Young-diagram inequalities for an SU(3) strip with four sites and three squares per cell

For each n ∈ ℤ, the sites aₙ, bₙ, cₙ and dₙ have three states (colours), P swaps two sites, and

H = Σₙ [P(aₙ, bₙ) + P(aₙ, dₙ) + P(bₙ, aₙ₊₁) + P(dₙ, aₙ₊₁) + P(bₙ, cₙ) + P(cₙ, dₙ)].

Bound the ground-state energy per cell, e, in exact rationals.

Bounds and percentage ranges are rounded outwards (lower ends down, upper ends up), but values after ≈ are rounded to the nearest. The gap and percentages come from the printed bounds.

Averaged over n, let x = ⟨P(aₙ, bₙ) + P(aₙ, dₙ) + P(bₙ, aₙ₊₁) + P(dₙ, aₙ₊₁)⟩/4 and y = ⟨P(bₙ, cₙ) + P(cₙ, dₙ)⟩/2, so that e = 4x + 2y. A block here is two groups of sites, with one coupling inside each and one between them. The sum P(A) of all swaps in a group equals Σ(column − row) over the boxes of its Young diagram, which has at most three rows and is written by row lengths. The swaps across are P(A; B) = P(A ∪ B) − P(A) − P(B), and α⊗β → γ gives the diagrams of A, B and A ∪ B. A block's lowest level, averaged over its images under the lattice's symmetries, is a linear inequality on the means, and a linear program combines these.

Single bonds give x ≥ −1 and y ≥ −1, so e ≥ −4 − 2 = −6. Such blocks of three gain nothing in x and y alone.

Blocks of four sites:
- P(a₁, a₂; b₁, d₁) is least for [11]⊗[2] → [211], at −2 + 1 − 1 = −2, tied with [2]⊗[11] → [211] and [2]⊗[2] → [22], so x ≥ −1/2 (the last optimum had −1).
- P(a₁, c₁; b₁, d₁) is least for [11]⊗[2] → [211], at −2 + 1 − 1 = −2, tied with [2]⊗[11] → [211] and [2]⊗[2] → [22], so x + y ≥ −1 (was −2).
Then e = 2x + 2(x + y) ≥ −1 − 2 = −3. An optimal point is x = −1/2, y = −1/2. Such blocks of five or six gain nothing in x and y alone.

All two-group blocks of up to six among seven consecutive sites (ordered a₁, b₁, c₁, d₁, a₂, …), with 12 unknowns, stay at −3.

From above, take products of antisymmetrized blocks. A swap is −1 inside one, and between blocks its mean is the chance of equal colours. Periods of 1, 2 and 3 cells were searched.
- Single sites, repeated every cell: give colour 1 to a₁, c₁ and colour 2 to b₁, d₁. Then x = 0 and y = 0, so e ≤ 0.
- Pairs, repeated every two cells: antisymmetrize a₁b₁ in colours {1, 2}, c₁d₁ in colours {1, 3}, a₂b₂ in colours {2, 3} and c₂d₂ in colours {1, 3}. Then x = (−2×1 + 6×1/4)/8 = −1/16 and y = (2×1/4 − 2×1)/4 = −3/8, so e ≤ −1.
- Up to three sites, repeated every three cells: antisymmetrize a₁b₁c₁ in a singlet, d₁a₂b₂ in a singlet, c₂d₂a₃ in a singlet and b₃c₃d₃ in a singlet. Then x = (−4×1 + 8×1/3)/12 = −1/9 and y = (−4×1 + 2×1/3)/6 = −5/9, so e ≤ −14/9 ≈ −1.5556.

Numerically, weighted clusters of 9 sites certify e ≥ −2.910 (0.5 s for the best cluster tried), and a matrix-product state of bond dimension 32 certifies e ≤ −2.634 (3 s). The gap between the rational bounds −3 and −14/9 is 1.44, about 31% of the best upper bound's depth below the infinite-temperature energy of 2. By the numerical bounds, the rational lower bound's own error is 6 to 26% of that gap.

The matrix-product state has x = −0.422 and y = −0.474 (uncertified).

With coupling J on the y bonds, e = 4x + 2Jy. The inequalities above give:

J | optimal x, y | e ≥
0 to 2 | −1/2, −1/2 | −2 − J
2 to 4 | 0, −1 | −2J